Entropy of the five-colouring problem on the trellis lattice

The infinite trellis lattice has sites A and B in each cell (x,y). The bonds are A–A(1,0), A–B, A–B(−1,0), A–B(0,−1), B–B(1,0) and their translates, where a bare letter means cell 0. Each site has one of the colours a, b, c, d, e, and δᵢⱼ is 1 for equal colours and 0 otherwise. The Boltzmann weight has a factor (1 − δᵢⱼ) for each bond. Z sums these weights on a box of N sites with free boundaries. Bound p = lim (ln Z)/N, the entropy per site.

Bounds are rounded outwards (lower ones down, upper ones up). Gaps and percentages come from the printed numbers.

Label sublattices by x mod 3, and give the states a, b, c, d, e independent probabilities (1/2, 0, 1/2, 0, 0) on A₀ and B₁; (0, 1, 0, 0, 0) on A₁ and B₂; (0, 0, 0, 1/2, 1/2) on A₂ and B₀, which breaks no exclusion. No state has an entropy above p, so p ≥ 0.4620.

Order the sites by y, then x, then letter, and write the weight as a product of one factor W per site, which depends on that site and on a few earlier ones, its shield. Summing over the last site turns its W into a number R(shield), and so on backwards, so each site multiplies Z by between min R and max R. Moving a positive factor from some sites in one W to their translates in another leaves p unchanged, and can make R more even. Each site is numbered 0, and its shield 1, 2, … is the first k of its list, but always includes those before the semicolon, with which it interacts.
A: B(−1,0), A(−1,0), B(0,−1); B(1,−1), B(2,−1), B(3,−1), B(4,−1), B(−2,0), B(5,−1)
B: A, B(−1,0); B(1,−1), B(2,−1), B(3,−1), B(−2,0), B(4,−1), B(−3,0), B(5,−1)
Shield states are listed up to permuting the colours. States that break an exclusion within the shield cannot occur, and are left out.

With nothing moved, only the sites that interact with site 0 matter.
A: With the exclusion already obeyed on 1–2, W = (1 − δ₀₁)(1 − δ₀₂)(1 − δ₀₃), so R(aba) = R(abb) = 3, R(abc) = 2.
B: With the exclusion already obeyed on 1–2, W = (1 − δ₀₁)(1 − δ₀₂), and R = 3 always.
Hence 2 × 3 ≤ e^(2p) ≤ 3 × 3, and 0.895 ≤ p ≤ 1.099.

At k = 4, move factors from 2,3 of A to 0,4 of A; 1,3 of A to 0,3 of B; 1,4 of A to 0,4 of B; 1,3 of B to 0,4 of A; 2,3 of B to 0,4 of B and 2,4 of A to 1,4 of B.
A: With the exclusion already obeyed on 1–2 and 3–4, W = (1 − δ₀₁)(1 − δ₀₂)(1 − δ₀₃) · (13/9)^(δ₀₄ − δ₂₃) · (2/3)^δ₁₃ · (14/13)^(δ₁₄ + δ₂₄) · (6/7)^δ₀₄, so R(abab) = R(abca) = R(abcb) = 3×28/39 = 28/13, R(abac) = 52/63 + 2×2/3 = 136/63, R(abba) = 3×126/169 = 378/169, R(abbc) = 6/7 + 2×9/13 = 204/91, R(abcd) = 26/21 + 1 = 47/21.
B: With the exclusion already obeyed on 1–2 and 3–4, W = (1 − δ₀₁)(1 − δ₀₂) · (3/2)^δ₀₃ · (13/14)^(δ₀₄ + δ₁₄) · (7/6)^(−δ₀₄ + δ₁₃ + δ₂₃), so R(abab) = R(abcb) = 3×7/6 = 7/2, R(abac) = R(abbc) = 13/14 + 2×7/6 = 137/42, R(abba) = R(abca) = 3×13/12 = 13/4, R(abcd) = 3/2 + 39/49 + 1 = 323/98.
Hence 28/13 × 13/4 ≤ e^(2p) ≤ 204/91 × 7/2, and 0.972 ≤ p ≤ 1.031.

Next, arbitrary moved factors are optimized for each side separately, the lower one by a local search. The upper bound is then the Markov entropy decomposition, which replaces the entropy per site by that of a site given its shield. Gaps are relative to Δ ≈ 0.994, the midpoint of the best bounds.
k | shield states | p ≥ | p ≤ | gap/Δ | time
2 | 4 | 0.895 | 1.099 | 21% | 0.04 s
3 | 6 | 0.895 | 1.099 | 21% | 0.04 s
4 | 14 | 0.972 | 1.026 | 5.4% | 0.04 s
5 | 40 | 0.984 | 1.003 | 1.9% | 0.05 s
6 | 132 | 0.984 | 1.000 | 1.6% | 0.07 s
7 | 476 | 0.9914 | 0.9967 | 0.53% | 0.2 s
8 | 1,566 | 0.9920 | 0.9962 | 0.42% | 0.8 s
9 | 6,118 | 0.9929 | 0.9954 | 0.25% | 11 s

Adding B(1,−1) for A and B(2,−1) for B at k = 4 divides the gap by 3.8, while adding B(1,−1) for B at k = 3 doesn't change it to the digits shown. The Bethe approximation, 1.0516, lies 5.7% of Δ above the best upper bound. At k = 7, the upper bound is 1.099 with nothing moved, no better with one-site factors, 1.0032 with pairs, 1.0017 with triples, 0.9970 with four-site factors and 0.9967 with all.